Weighted clusters for a compass–Heisenberg-type model on the diamond lattice, K = −1, J = −0.2

Spins 1/2 with Pauli matrices σ = (X, Y, Z) sit on the infinite diamond lattice. Its 3D cell has two sites (A1, A2), and A2(0,0,−1) is A2 shifted by (0,0,−1) cells. Each cell's four bonds are equivalent, with K = −1: x-bonds A1–A2, A1–A2(0,0,−1); y-bonds A1–A2(1,0,0), A1–A2(0,1,0).
H = Σ K σᵞᵢσᵞⱼ + J Σ σᵢ·σⱼ counts each bond once, with J = −0.2. Here γ is the bond's own axis. Bound the ground-state energy per site, e.

Bounds are rounded outwards (lower ones down, upper ones up). Unless stated otherwise, gaps and percentages come from the printed numbers.

Let k be the mean of ⟨σᵞσᵞ⟩ over the bonds and c that of ⟨σ·σ⟩ over the bonds. Then e = −2k − 0.4 c. A symmetry that permutes the bonds' axes permutes X, Y and Z with them, by a rotation that includes time reversal if the permutation is odd. One bond is diagonal in Bell states, with levels 1.6, 0.8, −1.2, −1.2. Term by term, e ≥ −2 × 1.2 = −2.4000.

Any state bounds e from above. These repeat a unit along the given cell vectors, perhaps with commuting or disjoint gates on top, so that interval arithmetic can evaluate them on the infinite lattice.
optimized unit | repeated by | e ≤
two unentangled spins | (1,0,0) (0,1,0) (0,0,1) | −1.4 + 10⁻⁶
two spins with 4 commuting gates exp(−iθSᶻSᶻ), one a bond, in local axes | (1,0,0) (0,1,0) (0,0,1) | −1.4942
one 16-site cluster | (2,−2,0) (1,1,0) (1,0,2) | −1.4690
one 16-site cluster joined by four 4-site gates | (2,−1,1) (1,1,0) (0,2,2) | −1.5017

For Anderson's cluster bound, spread one cell's total couplings, −4 for k and −0.8 for c, over the matching terms in a cluster, to make an operator W. Averaged over its symmetry copies, ⟨W⟩ = 2e in the ground state, so e ≥ λ/2 for its lowest eigenvalue λ. The weights can be tuned, and other terms added with weights that cancel over equivalent places, since neither changes that average. These are six of 37 clusters tried with tuned weights, each the best trade-off of bound and simplicity in its size range, except IV, picked as a weaker contrast:
I, A1 with its four neighbours: A1, A2, A2(1,0,0), A2(0,1,0), A2(0,0,−1)
II, A1 with its four neighbours and two further sites: A1, A2(0,0,−1), A2, A2(1,0,0), A2(0,1,0), A1(−1,0,−1), A1(0,−1,−1)
III, a hexagon with three of its twelve neighbours: A1, A2, A1(−1,0,0), A2(−1,1,0), A1(−1,1,0), A2(0,1,0), A1(−1,1,1), A1(0,0,1), A2(−1,0,−1)
IV, A1 with its four neighbours and four further sites: A1, A2, A2(1,0,0), A2(0,1,0), A2(0,0,−1), A1(0,0,1), A1(0,0,−1), A1(1,−1,0), A1(−1,1,0)
V, A1 with its four neighbours and six further sites: A1, A2(0,0,−1), A2, A2(1,0,0), A2(0,1,0), A1(−1,0,−1), A1(0,−1,−1), A1(−1,0,0), A1(0,−1,0), A1(1,0,0), A1(0,1,0)
VI, A1 with its four neighbours and eight further sites: A1, A2, A2(1,0,0), A2(0,1,0), A2(0,0,−1), A1(1,0,0), A1(−1,0,0), A1(0,1,0), A1(0,−1,0), A1(1,0,1), A1(−1,0,−1), A1(0,1,1), A1(0,−1,−1)

The table has certified lower bounds on e, with the number of free weights in brackets. The gap is from a row's best bound to the best trial state's energy, relative to that energy's magnitude, 1.5017.
cluster | sites | bonds | equal weights | tuned weights | added pair terms | added four-site terms | gap | seconds
I | 5 | 4 | −1.7359 | none free | none free | none free | 16% | <0.1
II | 7 | 6 | −1.8384 | −1.6670 (6) | −1.6006 (25) | −1.5883 (140) | 5.8% | 1
III | 9 | 9 | −1.7390 | −1.6424 (8) | −1.5951 (46) | not run | 6.2% | 3
IV | 9 | 8 | −2.0535 | −1.7326 (2) | −1.5932 (7) | −1.5888 (13) | 5.8% | 1
V | 11 | 10 | −1.7987 | −1.6094 (10) | −1.5672 (72)* | not run | 4.4% | 43
VI | 13 | 12 | −1.8351 | −1.6000 (2) | −1.5601 (14) | not run | 3.9% | 15
A * marks a search that stopped early. On VI, tuned weights close 71% of the gap from −1.8351 and added pair terms 12%.

Number the sites of V from 1 to 11. Each row's terms share its weight evenly.
for | terms | equal weight | mean in a ground state of that W | tuned weight
k | 1–2 | −0.4 | 0.262 | −0.78
k | 1–3 | −0.4 | 0.262 | −0.78
k | 1–4, 1–5 | −0.8 | 0.684 | −1.4
k | 2–6, 2–7 | −0.8 | 0.960 | −0.28
k | 3–8, 3–9 | −0.8 | 0.960 | −0.28
k | 4–10, 5–11 | −0.8 | 0.694 | −0.48
c | 1–2 | −0.08 | 0.961 | −0.1
c | 1–3 | −0.08 | 0.961 | −0.1
c | 1–4, 1–5 | −0.16 | 0.789 | −0.22
c | 2–6, 2–7 | −0.16 | 0.969 | −0.15
c | 3–8, 3–9 | −0.16 | 0.969 | −0.15
c | 4–10, 5–11 | −0.16 | 0.997 | −0.08
Equal weights let k be 0.262 on 1–2 but 0.960 on the equivalent 3–8. Tuning gives these two terms the weights −0.78 and −0.14, and both means become 0.621 in a mixture of the tuned W's lowest states. With these rounded weights, interval Cholesky factorization proves W ≥ −3.2193, so e ≥ −1.6097. The table's −1.6094 comes from a separate certificate, with the weights tuned to seven decimals.

That optimum still tells apart operators that the lattice makes equivalent. Added terms equalize the sets (a), (b) and (c) in turn, each the best of up to four tried, using 15 of the 62 further free weights.
set | added terms | mean just before its turn | weight
(a) | X₂X₃ | 0.614 | −0.318
(a) | Y₄Y₅ | 0.654 | 0.229
(a) | Y₆Y₇ | 0.806 | 0.111
(a) | X₆X₈, X₇X₉ | 0.314 | −0.098
(a) | Y₈Y₉ | 0.806 | 0.112
(a) | Y₁₀Y₁₁ | 0.421 | −0.036
(b) | Y₂Y₃ | 0.483 | −0.239
(b) | X₄X₅ | 0.451 | −0.023
(b) | X₆X₇ | 0.437 | 0.024
(b) | Y₆Y₈, Y₇Y₉ | 0.646 | 0.174
(b) | X₈X₉ | 0.437 | 0.025
(b) | X₁₀X₁₁ | 0.712 | 0.039
(c) | Z₂Z₃ | −0.120 | −0.208
(c) | Z₄Z₅ | −0.082 | 0.043
(c) | Z₆Z₇ | −0.067 | 0.024
(c) | Z₆Z₈, Z₇Z₉ | −0.088 | 0.094
(c) | Z₈Z₉ | −0.067 | 0.024
(c) | Z₁₀Z₁₁ | −0.082 | 0.023
The twelve earlier weights are now −0.687, −0.686, −1.158, −0.6, −0.6, −0.269, −0.141, −0.141, −0.299, −0.107, −0.112, 0. With this rounding, W ≥ −3.1538, so e ≥ −1.5769, a gain of 0.0328. With unrounded weights, the three steps bring 75.1%, 17.5% and 7.4% of the gain. The table's −1.5672 comes from a separate certificate, with all 72 free weights tuned to seven decimals.

The best lower bound is the table's entry for VI with added pair terms, whose certificate isn't printed. So −1.5601 ≤ e ≤ −1.5017, which is 0.1017 to 0.1601 below the unentangled state's −1.4. Diagonalizing 16 sites with periods (2,−1,1) (1,1,0) (0,2,2) gives an uncertified −1.5238.
uncertified mean | optimum of cluster VI | best trial state | difference × coefficient in e
k | 0.5940 | 0.5620 | 0.0640
c | 0.9300 | 0.9445 | −0.0058
The last column adds up to 0.0582, which differs from cluster VI's gap of 0.0584 owing to rounding.

Retuning cluster V, without added terms, at other values of J gives these bounds, beside its uncertified means:
J | e ≥ | k | c
−0.8 | −2.7587 | 0.60 | 0.98
−0.6 | −2.3695 | 0.60 | 0.97
−0.4 | −1.9850 | 0.61 | 0.95
0 | −1.2621 | 0.63 | 0.63
0.2 | −1.1151 | 0.61 | 0.28
0.6 | −1.2208 | −0.10 | −1.18
Used as a trial state at another J, the original ground state has energy e + (2c)(J + 0.2), which can't be below that row's bound. Since e ≤ −1.5017, J = 0 gives c ≥ (−1.2621 + 1.5017)/0.4 ≥ 0.599.